Rydberg blockade on a 34-site patch of the kagome lattice, at detuning Δ = 6

34 atoms sit on a triangular grid of spacing 1 (dots are empty):
   .   .   .   1   .   2   .   .   .
 .   3   .   4   5   6   7   .   8   .
   9   .  10   .  11   .  12   .  13
14  15  16  17  18  19  20  21  22  23
   .  24   .  25   .  26   .  27   .
 .   .  28  29  30  31  32  33   .   .
   .   .   .   .  34   .   .   .   .
A radius of 2.3 blockades 159 pairs. No such pair may be doubly excited. In units of half the Rabi frequency, H = −Σ σˣᵢ − Δk on the allowed configurations, where k counts excited atoms and Δ = 6. Bound the lowest energy E₀.

Bounds, including those on Hψ/ψ, ⟨k⟩ and the cliques' levels, are rounded outwards (lower ones down, upper ones up). Widths come from the printed bounds.

Keeping the blockade only inside the cliques {1,4,5,10}, {2,6,7,11,12}, {3,9,14,15}, {8,13,22,23}, {16,17,24,25,28,29}, {18,19,30,31}, {20,21,26,27,32,33}, {34} enlarges the space, which can only lower the energy. Each clique is then a superatom whose drive grows as √size, with lowest level −(6 + √(36 + 4×6))/2 > −6.873, −(6 + √(36 + 4×5))/2 > −6.742, −(6 + √(36 + 4×4))/2 > −6.606 and −(6 + √(36 + 4×1))/2 > −6.163, so E₀ ≥ −2×6.873 − 6.742 − 4×6.606 − 6.163 = −53.075.

Off-diagonal elements are ≤ 0, so E₀ ≥ min Hψ/ψ for any ψ > 0 (Barta). The N(k) configurations with k excitations leave at most F(k) atoms free to be excited. Take ψ = 1.56ᵏ. Then Hψ/ψ (last column) is lowest for an excited set that leaves the most free:
k | N | such a set | its free atoms | F | −k/1.56 − 6k − 1.56F ≥
0 | 1 | {} | {1…34} | 34 | −53.04
1 | 34 | {14} | {1,2,4…8,10,11,12,13,17…23,25…34} | 28 | −50.33
2 | 402 | {14,28} | {1,2,4…8,10,11,12,13,18…23,26,27,31,32,33,34} | 23 | −49.17
3 | 2078 | {14,28,34} | {1,2,4…8,10,11,12,13,18…23,27,33} | 19 | −49.57
4 | 4857 | {14,28,33,34} | {1,2,4…8,10,11,12,13,18,19,23} | 14 | −48.41
5 | 4774 | {14,23,28,33,34} | {1,2,4,5,6,7,10,11,12,18,19} | 11 | −50.37
6 | 1861 | {1,7,13,18,33,34} | {3,9,14,15,24,28} | 6 | −49.21
7 | 303 | {1,7,13,18,28,33,34} | {3,9,14} | 3 | −51.17
8 | 24 | {1,3,7,13,18,24,33,34} | {} | 0 | −53.13
So this ψ gives E₀ ≥ −53.13. From above, ψ = 9.8ᵏ weights the rows by N×96.04ᵏ, mostly k = 7 (11.5%) and k = 8 (87.7%). The unrounded weights give ⟨k⟩ ≥ 7.8693, so E₀ ≤ −(6 + 2/9.8)⟨k⟩ ≤ −48.82.

Now let ψ be any function of k. Barta gives E₀ ≥ −51.78 if every ratio r(k) = ψ(k+1)/ψ(k) has F(k)r(k) ≤ 51.78 − 6k − k/r(k−1). Rounding each down:
  r(0) = 51.78/34 → 1.522
  r(1) = (51.78 − 6 − 1/1.522)/28 → 1.611
  r(2) = (51.78 − 12 − 2/1.611)/23 → 1.675
  r(3) = (51.78 − 18 − 3/1.675)/19 → 1.683
  r(4) = (51.78 − 24 − 4/1.683)/14 → 1.814
  r(5) = (51.78 − 30 − 5/1.814)/11 → 1.729
  r(6) = (51.78 − 36 − 6/1.729)/6 → 2.051
  r(7) = (51.78 − 42 − 7/2.051)/3 → 2.122
and finally 51.78 − 48 − 8/2.122 ≈ 0.010 ≥ 0. This is a tridiagonal eigenproblem with squared off-diagonals (k+1)F(k) = 34, 56, 69, 76, 70, 66, 42, 24. Rayleigh's upper bound replaces F(k) by its mean (k+1)N(k+1)/N(k), giving 34, 2²×402/34 ≈ 47.3, 3²×2078/402 ≈ 46.5, 4²×4857/2078 ≈ 37.4, 5²×4774/4857 ≈ 24.6, 6²×1861/4774 ≈ 14.0, 7²×303/1861 ≈ 7.98, 8²×24/303 ≈ 5.07.

Barta's and Rayleigh's bounds, each optimized separately, with parameters counted after symmetry and widths relative to the 1.851 that driving provably gains below −48:
  ψ(k), from the two tridiagonal eigenvalues (8 parameters): [−51.7737, −48.8229], 159%
  a factor per excited atom (18 parameters, 0.4 s): [−51.0896, −49.5747], 82%
  × a function of k (25 parameters, 0.6 s): [−50.6856, −49.5753], 60%
  × a factor per free atom (43 parameters, 4 s): [−49.9230, −49.7811], 7.7%
  eigenvector (all 14,334 configurations): [−49.8511, −49.8510]

Eigenvectors also give E₀ ≥ −47.9251 at Δ = 5.75 and −51.7824 at 6.25. By concavity in Δ, the ground state's ⟨k⟩ lies between 4(49.851 − 47.9251) = 7.7036 and 4(51.7824 − 49.851) = 7.7256. So a measurement finds one of the 24 maximum independent sets with probability ≥ ⟨k⟩ − 7 ≥ 0.7036 (numerically 0.75).